The mixture A₃B₂ in a two-dimensional trap, with Coulomb forces

Three bosons A of mass 6 and two bosons B of mass 1 move in ℝ², each with p²/2m + ½mx² (ħ = ω = 1). A pair at distance r has V = 4/r for AA, V = 4/r for AB and V = 4/r for BB. E is the ground-state energy.

Bounds, including those on the pairs' levels, are rounded outwards (lower ones down, upper ones up). The gap and its percentage come from the printed numbers.

The total mass is 18 + 2 = 20. Post's identity makes H − 1 a sum of pair terms ½wp² + ½kr² + V, with k = mm′/20 and w = (m + m′)²/(20mm′). Bazley's projection certifies their levels.
pair | number | k | w | √(wk) | first order | level ≥
AA | 3 | 9/5 | 1/5 | 0.6000 | 0.6000 + 12.2799 | 5.1139
AB | 6 | 3/10 | 49/120 | 0.3500 | 0.3500 + 6.5639 | 2.8311
BB | 1 | 1/20 | 1/5 | 0.1000 | 0.1000 + 5.0133 | 1.4787
So E ≥ 1 + 3 × 5.1139 + 6 × 2.8311 + 1.4787 = 34.8070.

The internal kinetic energy of A₃ and B₂ can be reshared, since any normalized mix of pᵢ − P/N, pⱼ − P′/N′ and two species' relative momentum is conjugate to r, with P and P′ their total momenta. A share s from N bosons of total mass M gives like pairs w = 4s/M, and n unlike pairs √w = Σ√(s(N − 1)²/Mn) + √((M + M′)²/20MM′n). A gives 0.9 (was 9/10) to AA and 0.1 (was 1/10) to AB; B gives 0.9 (was 9/10) to AB and 0.1 (was 1/10) to BB (0.47 s to optimize).
pair | w, rounded down | √(wk) | first order | level ≥
AA | 0.9 × 2/9 ≥ 0.20000 | 0.6000 | 0.6000 + 12.2799 | 5.1139
AB | [√(0.1 × 1/27) + √(0.9 × 1/12) + √(5/54)]² ≥ 0.40833 | 0.3500 | 0.3500 + 6.5639 | 2.8311
BB | 0.1 × 2 ≥ 0.20000 | 0.1000 | 0.1000 + 5.0133 | 1.4787
Now E ≥ 1 + 3 × 5.1139 + 6 × 2.8311 + 1.4787 = 34.8070.

From above take exp(−½Σar²), with a = 0.22 for AA, 0.071 for AB and −0.06 for BB. A pair has ⟨r²⟩ = R and ⟨1/r⟩ = √(π/R), where R is its resistance in a network of conductances a. Modes within A have stiffness 3 × 0.22 + 2 × 0.071 = 0.802 and within B have stiffness 3 × 0.071 − 2 × 0.06 = 0.093. Energies are rounded up.
pair | R | (1/2)a(1/m + 1/m′) | (1/2)kR | ⟨V⟩ | all such pairs
AA | 2/0.802 ≈ 2.49377 | 0.0367 | 2.2444 | 4.4896 | 20.3121
AB | (2/3)/0.802 + (1/2)/0.093 + 1/0.4260 ≈ 8.555 | 0.0415 | 1.2833 | 2.4240 | 22.4928
BB | 2/0.093 ≈ 21.505 | −0.0600 | 0.5377 | 1.5289 | 2.0066
With the centre of mass, E ≤ 45.8115.

So 34.8070 ≤ E ≤ 45.8115. The gap 11.0045 is 37% of the trial state's Σ|⟨V⟩| = 29.5, and resharing gained nothing. Gaussians of the unrounded widths overshoot the reshared levels by totals of 4.9806 for AA, 5.4004 for AB and 0.5925 for BB, leaving 0.0310 for the trial state's extra kinetic energy and rounding.

Scaling every V gives:
V for AB | A's share to AB | Post | reshared | upper
0.8/r | 0.1 | 14.755 | 14.755 | 17.009
16/r | 0.1 | 80.976 | 80.976 | 113.239